Temple's bound with a proved gap for a 12-site piece of the triangular lattice in the Hubbard model

The sites, with one orbital each, lie on a triangular grid:

 1   2   3
   4       5   6
 7   8   9  10  11
  12

The 18 nearest-neighbour bonds are 1–2–3, 5–6, 7–8–9–10–11, 1–4, 2–4, 3–5, 4–7, 4–8, 5–9, 5–10, 6–10, 6–11, 7–12 and 8–12. The Hamiltonian is H = −t Σ hᵢⱼ + U Σ nᵢ↑nᵢ↓, where hᵢⱼ = Σσ (c†ᵢσ cⱼσ + h.c.) hops along a bond. Here t = 1 and U = 3, so energies are in units of t.

With five electrons and total spin 1/2, this finite lattice model has 8,580 multiplets, with energies E₀ ≤ E₁ ≤ …. We bound E₀ from both sides, using only products of the Hamiltonian with vectors.

Bounds are rounded outwards: lower ones (including Temple's ρ) down, and upper ones (the mean energies) up. Differences and percentages come from the printed numbers.

Temple's inequality says that a state with mean energy m and variance σ² gives E₀ ≥ m − σ²/(ρ − m), provided that m < ρ ≤ E₁. It follows from ⟨(H − E₀)(H − ρ)⟩ ≥ 0. A Ritz value for E₁ is an upper bound, so it can't serve as ρ. But the repulsion is positive, so no level Eⱼ falls as U grows, and at U = 0 all are known. The one-electron levels are −3.2063, −2.7635, −1.7737, −0.8944, −0.3581, 0.4884, 0.5898, 1, 1.2784, 1.6217, 1.8013 and 2.2166. Listing their occupations from the lowest up, the free doublets begin:

level | occupations | energy
E₀ | 221 | −13.7133
E₁ | 2201 | −12.8340
E₂ | 212 | −12.7235
E₃ | 22001 | −12.2977
E₄ | 122 | −12.2807
E₅–E₆ | 2111 | −11.8442

The free E₁ gives ρ = −12.835, but at U = 3 the best trial state has m = −12.5328054, which is above it. So start from E₅ ≥ −11.845 and raise U in steps, with the start and the steps planned from the numerical low spectrum up to the final U. Eⱼ ≥ x means that at most j levels lie below x, so finding i of them in a window under x leaves at most j − i below the window, there and at all larger U. Residuals verify each value to 10⁻⁴ (0.2 s in all, without the planning).

U | known | eigenvalues found below that | conclusion
0.8 | E₅ ≥ −11.845 | −11.8664, −11.9162 | E₃ ≥ −11.917
1.8 | E₃ ≥ −11.917 | −11.9288, −12.0231 | E₁ ≥ −12.024

So ρ = −12.024 is valid at U = 3, whereas such a chain from E₂ or E₃ is estimated to end near −12.75 or −12.41. The trial states are Lanczos vectors grown from the free ground doublet, which has Σ⟨nᵢ↑nᵢ↓⟩ = 0.0204 + 0.0363 + 0.0057 + 0.0819 + 0.0612 + 0.0433 + 0.0565 + 0.0801 + 0.0234 + 0.0847 + 0.0125 + 0.0223 = 0.5283, and so m ≈ −13.7133 + 3×0.5283. The tridiagonal matrix begins with −12.13, −3.21, −0.09, 0.02, −1.87 on its diagonal and 1.85, 2.64, 6.62, 4.14 beside it. Lehmann's bound is Temple's for the vector of the same Krylov space that makes it highest. Widths are shares of the 0.405 that m gains in all.

Lanczos steps | m ≥ E₀ | σ² | ρ − m | Temple | width | Lehmann | width
0 | −12.1281 | 3.42 | 0.1041 | −45.0 | 8117% | −45.0 | 8117%
1 | −12.496 | 0.267 | 0.472 | −13.07 | 142% | −13.03 | 132%
2 | −12.5193 | 0.0846 | 0.4953 | −12.70 | 45% | −12.65 | 32%
3 | −12.5289 | 0.0186 | 0.5049 | −12.566 | 9.2% | −12.557 | 6.9%
4 | −12.5310 | 0.00741 | 0.5070 | −12.546 | 3.7% | −12.5404 | 2.3%
6 | −12.53226 | 0.00213 | 0.50826 | −12.5365 | 1.0% | −12.5340 | 0.43%
8 | −12.53267 | 0.000668 | 0.50867 | −12.5340 | 0.33% | −12.53316 | 0.12%
10 | −12.532777 | 0.000126 | 0.508777 | −12.53303 | 0.062% | −12.53289 | 0.028%
12 | −12.532799 | 0.0000324 | 0.508799 | −12.532863 | 0.016% | −12.532827 | 0.0069%
15 | −12.5328054 | 0.0000025 | 0.5088054 | −12.532811 | 0.0014% | −12.532809 | 0.00089%

Taking E₀ ≈ −12.5328054, after one step the upper bound is off by 0.037 and Temple's by 0.54. The inequality allows the admixed states to sit at ρ, 0.509 above E₀, while their typical excitation energy σ²/(m − E₀) is 0.267/0.037 ≈ 7.2. The numerical E₁ ≈ −11.642 in place of ρ would narrow Temple's last bracket by a factor of 1.75. Temple's last bound is −12.532811, and Lehmann's best gives −12.532809 ≤ E₀ ≤ −12.5328054. This doublet is nondegenerate, with the next at least 0.5088054 higher.